Ground state of 18 particles with the Riesz repulsion 1/r² on a hemisphere

18 identical classical particles lie on the part z ≥ 0 of the sphere ρ² + z² = 1 (ρ is the distance from the z axis). Each of the 153 pairs adds v = 1/r², with r the straight-line distance. Enclose the lowest energy E₀ over all configurations.

Bounds, including the cost of any other n, are rounded outwards (lower ones down, upper ones up). Gaps come from the printed bounds.

The tangent in r² at r = 1.46 gives v ≥ 0.93826 − 0.22009r² (rounded outwards). All points lie in a ball of squared radius 1, so Σ_pairs r² ≤ 324, and E₀ ≥ 72.2. A regular 18-gon at ρ = 1 has the distances 0.347, 0.684, 1, 1.286, 1.532, 1.732, 1.879, 1.97, 2. Unrounded, they give v = 8.29, 2.14, 1.00, 0.605, 0.426, 0.333, 0.283, 0.258, 0.250, so E₀ ≤ 243.

The best of 600 numerical descents (point group Cs), with its particles grouped by place on the meridian, and with distances and energies from the unrounded positions:
particles | ρ | z | azimuths φ (°) | nearest r | Σv within
1 | 0.0002 | 1 | – | 0.827 | 0
7 | 0.75 to 0.77 | 0.64 to 0.66 | 38 90 141 193 244 296 347 | 0.659 | 24.203
10 | 1 | 0 | 0 36 72 108 144 180 216 252 288 324 | 0.61 to 0.62 | 41.255
Pairs between rows add 9.986 (1 with 2), 5.000 (1 with 3), 53.889 (2 with 3). The total, verified and rounded up, gives E₀ ≤ 134.333.

Let K(x, x′) = Σ_m K_m(s, s′) cos m(φ − φ′), s being the place on the meridian. If each K_m is a positive semidefinite form in a few functions of s, then Σ_ij K, with i = j included, is a sum of squares. Subtracting it and sharing the one-body terms among the pairs gives E₀ ≥ 153 min [v − 2K(x, x′) + W(x) + W(x′)] with W = −K(x, x)/17. With functions adapted to the trial configuration above, a semidefinite program picks K at sampled positions, and the minimum is then bounded rigorously on small cells that cover all positions. Its dual, the relaxed optimum, is a pair distribution that no configuration need have. The table gives its (uncertified) particle count and mean z in zones cut midway between the rows above. Gaps are relative to 18a|v′(a)| = 94.0, with a = 0.619 the median nearest distance.
functions for m = 0, 1, … | relaxed optimum | lower bound | gap | seconds
3 2 1 1 | 0.07 at 0.97, 4.56 at 0.81, 13.37 at ≈0 | 103.4 | 33% | 4.1
4 3 2 2 1 1 | 0.61 at 0.98, 5.37 at 0.73, 12.02 at ≈0 | 123.3 | 12% | 4.3
6 4 4 3 3 2 2 1 | 1.05 at 1, 6.32 at 0.67, 10.63 at ≈0 | 133.05 | 1.4% | 5.6
8 6 6 5 5 4 4 3 2 2 1 1 | 1 at 1, 6.62 at 0.66, 10.38 at ≈0 | 134.067 | 0.28% | 10
10 9 8 8 7 7 6 6 5 4 4 3 3 2 1 1 | 1 at 1, 6.63 at 0.66, 10.37 at ≈0 | 134.141 | 0.20% | 12

A harmonic costs nothing on a thin ring where its own sum vanishes. On the trial's largest row, the unrounded angles give Σ_ij cos m(φ − φ′) = 2×10⁻⁷, 1×10⁻⁹, 0.004, 0.0001, 0, 0.0002, 0.02, 4×10⁻⁸, 2×10⁻⁵, 99.92, 2×10⁻⁵, 1×10⁻⁸, 0.07, 0.001 for m = 1 to 14. Of the best kernel's gap of 0.192 (with shares from unrounded values), 50% is the trial's Σ_ij K, led by m = 0 (47%). Passing from sampled positions to whole cells loses 14%, and the rest is pairs above the minimum.

The number n of particles with z > cos(25π/64) ≈ 0.337 is 8 in the trial and 7.63 in the best kernel's relaxed optimum. Once n is fixed, pairs with two, one or no particles there can have separate minima. For n = 8 a new kernel gives 28 × 0.898738 + 80 × 0.906381 + 45 × 0.813187 ≥ 134.268. One more kernel is made for n = 0 to 7 together and one for n = 9 to 18 together (34 s in all), and each n takes the best bound from any kernel, the earlier ones included:
n | E, at least
0 to 5 | 138.151
6 | 136.518
7 | 134.641
8 | 134.268
9 | 135.679
10 | 137.623
11 to 18 | 139.524
Every ground state thus has n = 8, and any other n costs at least 0.3 more. In all, 134.268 ≤ E₀ ≤ 134.333, a gap of 0.069% against the tangent's 66%.